Local energies for a lattice exciton on a graph of five sites and five bonds

The bonds ⟨ij⟩ are 1–2, 2–3, 2–4, 2–5, 4–5. An electron hops with amplitude −t and a hole with −t′. They have energy U on the same site and V on bonded sites. Enclose the lowest eigenvalue E₀ for
  (a) t = 1; t′ = 4; U = −3; V = 0
  (b) t = 3; t′ = 3; U = −4; V = 0

Bounds are rounded outwards (lower ones down, upper ones up). Percentages come from the rounded numbers as printed.

(a) Let ψ depend on the particles' sites, in the order named. No off-diagonal element is positive, so by Perron–Frobenius some ground state is nonnegative and has every symmetry. Up to the site permutations (1 3) and (4 5), the amplitudes (with their weights) are ψ₁ on [1,1] (2), ψ₂ on [1,2] (2), ψ₃ on [1,3] (2), ψ₄ on [1,4] (4), ψ₅ on [2,1] (2), ψ₆ on [2,2] (1), ψ₇ on [2,4] (2), ψ₈ on [4,1] (4), ψ₉ on [4,2] (2), ψ₁₀ on [4,4] (2), ψ₁₁ on [4,5] (2). The weight w counts the configurations that share an amplitude. H is symmetric for the squared norm Σ wψ², and ⟨H⟩ = Σ wψ(Hψ)/Σ wψ². On the amplitudes, H acts as
  (Hψ)₁ = −3ψ₁ − 4ψ₂ − ψ₅
  (Hψ)₂ = −4ψ₁ − 4ψ₃ − 8ψ₄ − ψ₆
  (Hψ)₃ = −4ψ₂ − ψ₅
  (Hψ)₄ = −4ψ₂ − 4ψ₄ − ψ₇
  (Hψ)₅ = −ψ₁ − ψ₃ − 4ψ₆ − 2ψ₈
  (Hψ)₆ = −2ψ₂ − 8ψ₅ − 3ψ₆ − 8ψ₇ − 2ψ₉
  (Hψ)₇ = −2ψ₄ − 4ψ₆ − 4ψ₇ − ψ₁₀ − ψ₁₁
  (Hψ)₈ = −ψ₅ − ψ₈ − 4ψ₉
  (Hψ)₉ = −ψ₆ − 8ψ₈ − ψ₉ − 4ψ₁₀ − 4ψ₁₁
  (Hψ)₁₀ = −ψ₇ − 4ψ₉ − 3ψ₁₀ − 5ψ₁₁
  (Hψ)₁₁ = −ψ₇ − 4ψ₉ − 5ψ₁₀
The row sums are −8, −17, −5, −9, −8, −23, −12, −6, −18, −13, −10, so E₀ ≥ −23 (Gershgorin).

For any positive ψ, the lowest level is a weighted average of the entry-by-entry ratios Hψ/ψ, as the overlap of ψ with that nonnegative ground state shows. So the least ratio is a lower bound (Barta), while ⟨H⟩ is an upper bound. ψ = (2, 3, 1, 2, 2, 5, 3, 2, 4, 3, 3) gives Hψ = (−20, −33, −14, −23, −27, −69, −42, −20, −49, −43, −34), with ratios of about −10, −11, −14, −11.5, −13.5, −13.8, −14, −10, −12.25, −14.33, −11.33. The least gives E₀ ≥ −43/3 ≥ −14.3334, and ⟨H⟩ = (−80 − 198 − 28 − 184 − 108 − 345 − 252 − 160 − 392 − 258 − 204)/(8 + 18 + 2 + 16 + 8 + 25 + 18 + 16 + 32 + 18 + 18) = −2209/179 ≤ −12.3407.

ψ = (3, 6, 3, 4, 6, 16, 10, 4, 10, 9, 8) gives Hψ = (−39, −72, −30, −50, −78, −208, −129, −50, −126, −117, −95), with ratios −13, −12, −10, −12.5, −13, −13, −12.9, −12.5, −12.6, −13, −11.875. The least gives E₀ ≥ −13, and ⟨H⟩ = (−234 − 864 − 180 − 800 − 936 − 3328 − 2580 − 800 − 2520 − 2106 − 1520)/(18 + 72 + 18 + 64 + 72 + 256 + 200 + 64 + 200 + 162 + 128) = −7934/627 ≤ −12.6539.

Hence −13 ≤ E₀ ≤ −12.6539, a gap of 3.6% of the trial energy's depth below the best unsymmetrized configuration (at −3). Numerically (uncertified) E₀ ≈ −12.6851, so the lower bound has 91% of the slack.

(b) Now
  (Hψ)₁ = −4ψ₁ − 3ψ₂ − 3ψ₅
  (Hψ)₂ = −3ψ₁ − 3ψ₃ − 6ψ₄ − 3ψ₆
  (Hψ)₃ = −3ψ₂ − 3ψ₅
  (Hψ)₄ = −3ψ₂ − 3ψ₄ − 3ψ₇
  (Hψ)₅ = −3ψ₁ − 3ψ₃ − 3ψ₆ − 6ψ₈
  (Hψ)₆ = −6ψ₂ − 6ψ₅ − 4ψ₆ − 6ψ₇ − 6ψ₉
  (Hψ)₇ = −6ψ₄ − 3ψ₆ − 3ψ₇ − 3ψ₁₀ − 3ψ₁₁
  (Hψ)₈ = −3ψ₅ − 3ψ₈ − 3ψ₉
  (Hψ)₉ = −3ψ₆ − 6ψ₈ − 3ψ₉ − 3ψ₁₀ − 3ψ₁₁
  (Hψ)₁₀ = −3ψ₇ − 3ψ₉ − 4ψ₁₀ − 6ψ₁₁
  (Hψ)₁₁ = −3ψ₇ − 3ψ₉ − 6ψ₁₀
The row sums are −10, −15, −6, −9, −15, −28, −18, −9, −18, −16, −12, so E₀ ≥ −28.

ψ = (1, 2, 1, 1, 2, 4, 2, 1, 2, 2, 2) gives Hψ = (−16, −24, −12, −15, −24, −64, −36, −15, −36, −32, −24), with ratios −16, −12, −12, −15, −12, −16, −18, −15, −18, −16, −12. The least gives E₀ ≥ −18, and ⟨H⟩ = (−32 − 96 − 24 − 60 − 96 − 256 − 144 − 60 − 144 − 128 − 96)/(2 + 8 + 2 + 4 + 8 + 16 + 8 + 4 + 8 + 8 + 8) = −284/19 ≤ −14.9473.

ψ = (4, 7, 3, 5, 7, 19, 11, 5, 11, 10, 8) gives Hψ = (−58, −108, −42, −69, −108, −292, −174, −69, −174, −154, −126), with ratios of about −14.5, −15.43, −14, −13.8, −15.43, −15.37, −15.82, −13.8, −15.82, −15.4, −15.75. The least gives E₀ ≥ −174/11 ≥ −15.8182, and ⟨H⟩ = (−464 − 1512 − 252 − 1380 − 1512 − 5548 − 3828 − 1380 − 3828 − 3080 − 2016)/(32 + 98 + 18 + 100 + 98 + 361 + 242 + 100 + 242 + 200 + 128) ≤ −15.3180.

Hence −15.8182 ≤ E₀ ≤ −15.3180, a gap of 4.4% of the trial energy's depth below the best unsymmetrized configuration (at −4). Numerically E₀ ≈ −15.3534, so the lower bound has 93% of the slack.